Bounds on the spread of a π₄ hole in guaiacol

Guaiacol, C₇H₈O₂, has the SMILES COc1ccccc1O, whose order numbers its heavy atoms. Its heavy atoms are held planar, with these (x, y, z) in Å and their images under x → −x: C1 (0, −0.32, −2.66), O2 (0, 0.65, −1.62), C3 (0, 0.21, −0.32), C4 (0, −1.12, 0.10), C5 (0, −1.42, 1.47), C6 (0, −0.39, 2.41), C7 (0, 0.95, 1.99), C8 (0, 1.25, 0.63), O9 (0, 2.55, 0.22), H on C1 (0, 0.24, −3.59), H on C1 (0.90, −0.95, −2.61), H on O9 (0, 2.53, −0.76). The other hydrogens lie on the outer bisectors, with C–H = 1.09 Å. π means odd in x. Ĥ is the Coulomb Hamiltonian of 8 of its 12 valence π electrons (58 electrons in all are frozen) in 8 orbitals: π₃² π₄² π₅² π₆² of Hartree–Fock (RHF) in 6-31G, and the 4 virtual π combinations closest to the STO-3G space. Its rounded integrals define a finite-basis problem, not the continuum one. Energies are in eV, with totals counted from E(RHF) = −419.271 Eh. The Fock levels are π₃ −13.94, π₄ −12.68 (22% on C5), π₅ −9.09 (32% each on C4 and C7), π₆ −8.24 (24% on C5), π₇ 6.15, π₈ 6.35, π₉ 12.29 and π₁₀ 17.27 (51% on H). Percentages are uncertified weights of orbitals on atoms (all H together) and, below, of vectors in excitations i → a of the RHF determinant (only the largest are listed).

ψ is the lowest of 1764 ¹A′ states (in Cs). An electron is suddenly removed from π₄. Bound the probability F(t) that the ion is left less than t above ψ, from k Lanczos steps on the normalized hole state. Their diagonal and off-diagonal elements a_k and b_k are fixed by its first 2k energy moments (ψ comes from an untimed, verified diagonalization). Bounds are rounded outwards. Widths are taken from the printed bounds; other table entries, intermediate steps and diagnostics use unrounded values.

The π₄ spin orbital has occupation 0.9863, and its hole spreads over 2352 ²A″ states with mean a₁ = 12.951, against Koopmans' 12.68. The variance, b₁² = 2.805², is 19% π₅ π₆ → π₈, 11% π₅ π₆ → π₇ and 11% π₅² → π₇. By Cantelli, F(9) ≤ 2.805²/(2.805² + 3.951²) ≈ 0.336 and F(21) ≥ 8.049²/(2.805² + 8.049²) ≈ 0.891.

With a₂ = 21.633 and b₂ = 7.423, the orthonormal polynomials at t = 15 are p₁ = 2.049/2.805 = 0.7305 and p₂ = (−6.633×0.7305 − 2.805)/7.423 = −1.0306. So a line at 15 can hold at most 1/(1 + 0.7305² + 1.0306²) ≈ 0.386. It does so when the Lanczos matrix is extended to 3×3 with the diagonal element 15 − 7.423×0.7305/(−1.0306) ≈ 20.3, which gives the rounded weights 0.5972 at 11.2, 0.3853 at 15 and 0.0176 at 28.7. By the Chebyshev–Markov–Stieltjes inequalities, its weight below t, without and with that line, encloses the true one: F(15) is in [0.597, 0.983]. No gap is needed.

The chain goes on with (a, b) = (30.4, 8.9), (43.1, 17.7), …, and 32 steps take 100 ms. The table bounds F(t), and its last row the most that any cell of a fine partition of the energy axis can hold:
t | k = 1 | k = 2 | k = 4 | k = 8 | k = 16 | k = 32
9 | [0, 0.336] | [0, 0.142] | [0, 0.018] | [0, 0.005] | [0.001, 0.003] | [0.001, 0.002]
11 | [0, 0.675] | [0, 0.537] | [0, 0.277] | [0, 0.166] | [0.001, 0.015] | [0.001, 0.002]
12 | [0, 0.898] | [0, 0.895] | [0.043, 0.854] | [0.152, 0.830] | [0.629, 0.805] | [0.788, 0.790]
13 | [0, 1] | [0.105, 0.969] | [0.537, 0.876] | [0.654, 0.845] | [0.781, 0.811] | [0.788, 0.791]
14 | [0.122, 1] | [0.395, 0.978] | [0.690, 0.895] | [0.743, 0.860] | [0.791, 0.823] | [0.811, 0.814]
15 | [0.347, 1] | [0.597, 0.983] | [0.745, 0.919] | [0.774, 0.882] | [0.797, 0.842] | [0.812, 0.817]
17 | [0.675, 1] | [0.778, 0.992] | [0.796, 0.982] | [0.806, 0.971] | [0.815, 0.952] | [0.827, 0.924]
21 | [0.891, 1] | [0.895, 1] | [0.943, 0.997] | [0.963, 0.994] | [0.974, 0.992] | [0.982, 0.990]
any one line | ≤ 1 | ≤ 0.95 | ≤ 0.85 | ≤ 0.82 | ≤ 0.80 | ≤ 0.79

Diagonalization (uncertified) finds the main lines 0.79 at 11.72 (75% π₄ hole), 0.024 at 13.44 (83% π₃ hole), 0.017 at 15.92 (30% π₅² → π₇) and 0.12 at 17.24 (15% π₅ π₆ → π₇). The widest interval left, at t = 17, is 0.24 eV from the line at 17.24. By k = 32, at least 21% of the π₄ hole is provably outside its strongest line.

For each hole, the same bounds on F at a window's two ends bound the weight in it:
hole | occupation | a₁ | b₁ | k | heaviest Ritz line | window | weight in it
π₃ | 0.997 | 14.00 | 2.39 | 32 | 0.898 at 13.44 | 11 to 15 | [0.914, 0.934]
π₄ | 0.986 | 12.95 | 2.81 | 32 | 0.787 at 11.72 | 10 to 14 | [0.809, 0.813]
π₅ | 0.964 | 9.74 | 2.79 | 32 | 0.942 at 9.09 | 7 to 11 | [0.942, 0.943]
π₆ | 0.965 | 8.86 | 2.70 | 32 | 0.955 at 8.31 | 6 to 10 | [0.955, 0.956]